Zero-point isotope shift between ²⁸Si¹²⁷I and ²⁹Si¹²⁷I

The ²Π state of ²⁸Si¹²⁷I, not rotating and with electron spin ignored, is modelled in cm⁻¹ on the whole line by

H = −1.24281 d²/dx² + V, V = 25800y² − 100y³ + 2500y⁴ − 500y⁵, y = 1 − e⁻ˣ < 1.

Here x = 1.3(r − 2.457) for a bond length r in Å, and the reduced mass 22.9233 u gives the kinetic coefficient K = 1.24281. V was fitted to CCSD(T)/def2-TZVPP energies from 2.23 to 2.82 Å (rms error 1 cm⁻¹ about its unrounded minimum) and made to keep a single well outside that range; the rounded numbers define H.

For ²⁹Si¹²⁷I (reduced mass 23.5901 u) V is the same and K = 1.20768. With E(K) the lowest eigenvalue, bound Δ = E(1.24281) − E(1.20768), and the rms spread of r in ²⁸Si¹²⁷I. All claims are about this model, not about experiment.

Bounds, including derived ones and any figure marked "at least", are rounded outwards (lower ones down, upper ones up). Percentages of Δ come from the printed bounds, and ⟨V⟩ is the printed upper bound less the kinetic energy.

Sturm's theorem gives V ≥ 25816(y − 7×10⁻⁶)² − 0.03, a Morse curve, so at each K used below

E(K) ≥ 0.999993√(25816K) − K/4 − 0.03.

This is 178.7791 for ²⁸Si¹²⁷I and 176.2382 for ²⁹Si¹²⁷I. The state exp(−px − be⁻ˣ) has kinetic energy Kp/2. For ²⁸Si¹²⁷I, p = 143.7 and b = 144.2 give 89.295899 and ⟨V⟩ ≈ 89.547949, so E ≤ 178.843848, with energy variance 0.04054. For ²⁹Si¹²⁷I, p = 145.8 and b = 146.3 give 88.039872 and ⟨V⟩ ≈ 88.261317, so E ≤ 176.301189, with energy variance 0.03589. From V ≥ 25800y² − 1, the next levels are at least 533.4 and 525.8. Temple's inequality subtracts 0.04054/354.56 and 0.03589/349.50, leaving the lower bounds 178.843733 and 176.301085.

Subtracting gives 2.47 ≤ Δ ≤ 2.61 with the Morse bound. But H is linear in K, so E(K) is concave, and the slope Δ/0.03513 lies between those of chords reaching a distance h further out on either side, to fictitious masses. Errors in E are then multiplied by 0.03513/h, while curvature costs more as h grows. With h = 0.05, the Morse formula gives E(1.29281) ≥ 182.3342 and E(1.15768) ≥ 172.5569, so

(182.3342 − 178.843848)/0.05 ≤ Δ/0.03513 ≤ (176.301189 − 172.5569)/0.05, or 2.45 ≤ Δ ≤ 2.64.

The table repeats this with three grades of bound on E, each also calculated at the fictitious masses. The last multiplies the trial state by a sextic in y (4 ms per mass), which gives [178.8438060, 178.8438061] and [176.3011504, 176.3011505] for the two real ones.

Δ from | Morse | Temple | Temple, 7 functions
subtraction | [2.47, 2.61] | [2.54254, 2.54277] | [2.5426555, 2.5426557]
h = 0.6 | [2.27, 3.00] | [2.27, 3.00] | [2.27, 3.00]
h = 0.2 | [2.41, 2.69] | [2.43, 2.68] | [2.43, 2.68]
h = 0.05 | [2.45, 2.64] | [2.499, 2.589] | [2.499, 2.589]
h = 0.01 | [2.29, 2.79] | [2.519, 2.567] | [2.519, 2.567]
h = 0.002 | [1.3, 3.7] | [2.520, 2.565] | [2.523, 2.563]

With the Morse bound, subtraction (5.5% of Δ) beats the best chords (7.5%, at h = 0.05). With Temple's, subtraction (0.0090% of Δ) beats the best chords (1.8%, at h = 0.002). With 7 functions, subtraction (7.9×10⁻⁶% of Δ) beats the best chords (1.6%, at h = 0.002). The table's best ends give 2.5426555 ≤ Δ ≤ 2.5426557 cm⁻¹. The harmonic rule √25800·(√1.24281 − √1.20768) = 2.54893 is too high by at least 0.0062; less the Morse term 0.03513/4 it is 2.54015, too low by at least 0.0025.

The slope dE/dK is ⟨−d²/dx²⟩. Chords to K = 1.24281 ± 0.001, with 11 functions, put it between 71.847 and 71.877, so Heisenberg's inequality gives Var x ≥ 1/(4·71.877). In the other direction, the sum rule Σₙ(Eₙ − E₀)|x₀ₙ|² = 1.24281 gives Var x ≤ 1.24281/(E₁ − E₀). From V ≥ 25900y² − 2, E₂ ≥ 887, and Lehmann's method with 10 functions proves E₁ − E₀ ≥ 355.989. Dividing by the scale 1.3 Å⁻¹, the rms spread of r in ²⁸Si¹²⁷I lies in [4.5366, 4.5451] pm. A grid solution has 4.5411 pm, with 0.35% of the sum rule beyond n = 1 (both uncertified). The harmonic value 4.53146 pm is too low by at least 0.0051 pm.

Gaps and ratios use the printed bounds unless stated. Intermediate decimals and uncertified values are each rounded from full precision.